Three bosons on a ring with a lattice of two wells

Three bosons (ħ = m = 1) move in the continuum on a ring of circumference 8, with −4 ≤ x ≤ 4, in the potential v(x) = −0.5 cos(πx/2). They have the Rydberg-dressed repulsion w(r) = 0.5/[1 + (r/2)⁶] along the chord r = (8/π)|sin(πΔx/8)|. E is the lowest level without flux. What does a flux Φ of half a quantum do?

Bounds, including those on w and one-particle levels, are rounded outwards (lower ones down, upper ones up). Gaps come from the printed numbers.

The lowest one-particle levels are:
Φ | orbital | free wavenumber | energy to first order in v | certified at least
0 | 1 | 0 | 0 + 0 | −0.095
0 | 2, 3 | ±(1/4)π | 0.308 + 0 ± 0.250 | 0.035, 0.530
0 | 4, 5 | ±(1/2)π | 1.234 + 0 ± 0 | 1.216, 1.311
½ | 1, 2 | ±(1/8)π | 0.077 + 0 ± 0 | −0.042, −0.042
Dropping w gives E ≥ −3 × 0.095 = −0.285, and w ≥ w(8/π) ≥ 0.095 for each of three pairs raises that to 0.

A preliminary trial state gives E ≤ 0.54. Bazley's inequality w ≥ P[P(w + c)⁻¹P]⁻¹P − c holds for any projection P and shift c > 0. If P keeps the orbital products with energy under the cutoff 0.54 + 3c, all others stay at or above 0.54, and a finite matrix gives the bound. Projected singly, the pairs in the orbitals (1,1,1), even or odd under exchange, would trade means for harmonic means:
pair | number | ⟨w⟩ | 1/⟨1/(w + 0.02)⟩ − 0.02
(1,1) even | 3 | 0.312 | 0.213
First order is about −0.285 + 3 × 0.312 ≈ 0.651. The cutoff 0.6 keeps six states and gives 0.482. The best trial state's main configurations in the first eight orbitals have these uncertified weights.
orbitals | energy | in that matrix's lowest state | in the best trial state
(1,1,1) | −3 × 0.095 = −0.285 | 0.8591 | 0.8541
(1,2,2) | −0.095 + 2 × 0.035 = −0.025 | 0.1409 | 0.1384
(1,3,3) | −0.095 + 2 × 0.530 = 0.965 | left out | 0.0057
(1,1,5) | −2 × 0.095 + 1.311 = 1.121 | left out | 0.0008
(2,2,5) | 2 × 0.035 + 1.311 = 1.381 | left out | 0.0005
(2,3,4) | 0.035 + 0.530 + 1.216 = 1.781 | left out | 0.0003
all others | – | under 0.0005 | 0.0002

Rayleigh–Ritz gives upper bounds, and gaps are relative to w's effect, 0.818.
c | cutoff | states | lower | upper | gap | time
0.02 | 0.6 | 6 | 0.482 | 0.546 | 7.8% | 30 ms
0.3 | 1.44 | 15 | 0.5286 | 0.5347 | 0.75% | 30 ms
1 | 3.54 | 41 | 0.53275 | 0.53334 | 0.072% | 30 ms
3 | 9.54 | 156 | 0.533183 | 0.533197 | 0.0017% | 50 ms
At the fixed cutoff 3.54, c = 0.05 gives 0.53111, c = 0.5 gives 0.53239, c = 1 gives 0.53275 and c = 1.1 gives only the omitted states' 3.54 − 3 × 1.1 = 0.24. Altogether 0.533183 ≤ E ≤ 0.533197.

The same method encloses the other state.
state | bound without w | main orbitals and weight | lower | upper | minus E
lowest level at Φ = ½ | −0.126 | degenerate | 0.657486 | 0.657505 | [0.124289, 0.124322]
The flux raises the ground state by between 0.124289 and 0.124322.

Other repulsions give:
w | ground state at Φ = 0 | at Φ = ½ | shift
0.05/[1 + (r/2)⁶] | [−0.19388, −0.19387] | [−0.04480, −0.04479] | [0.14907, 0.14909]
0.125/[1 + (r/2)⁶] | [−0.06439, −0.06438] | [0.07451, 0.07452] | [0.13889, 0.13891]
0.25/[1 + (r/2)⁶] | [0.14073, 0.14074] | [0.27098, 0.27099] | [0.13024, 0.13026]
0.75/[1 + (r/2)⁶] | [0.91499, 0.91500] | [1.03803, 1.03804] | [0.12303, 0.12305]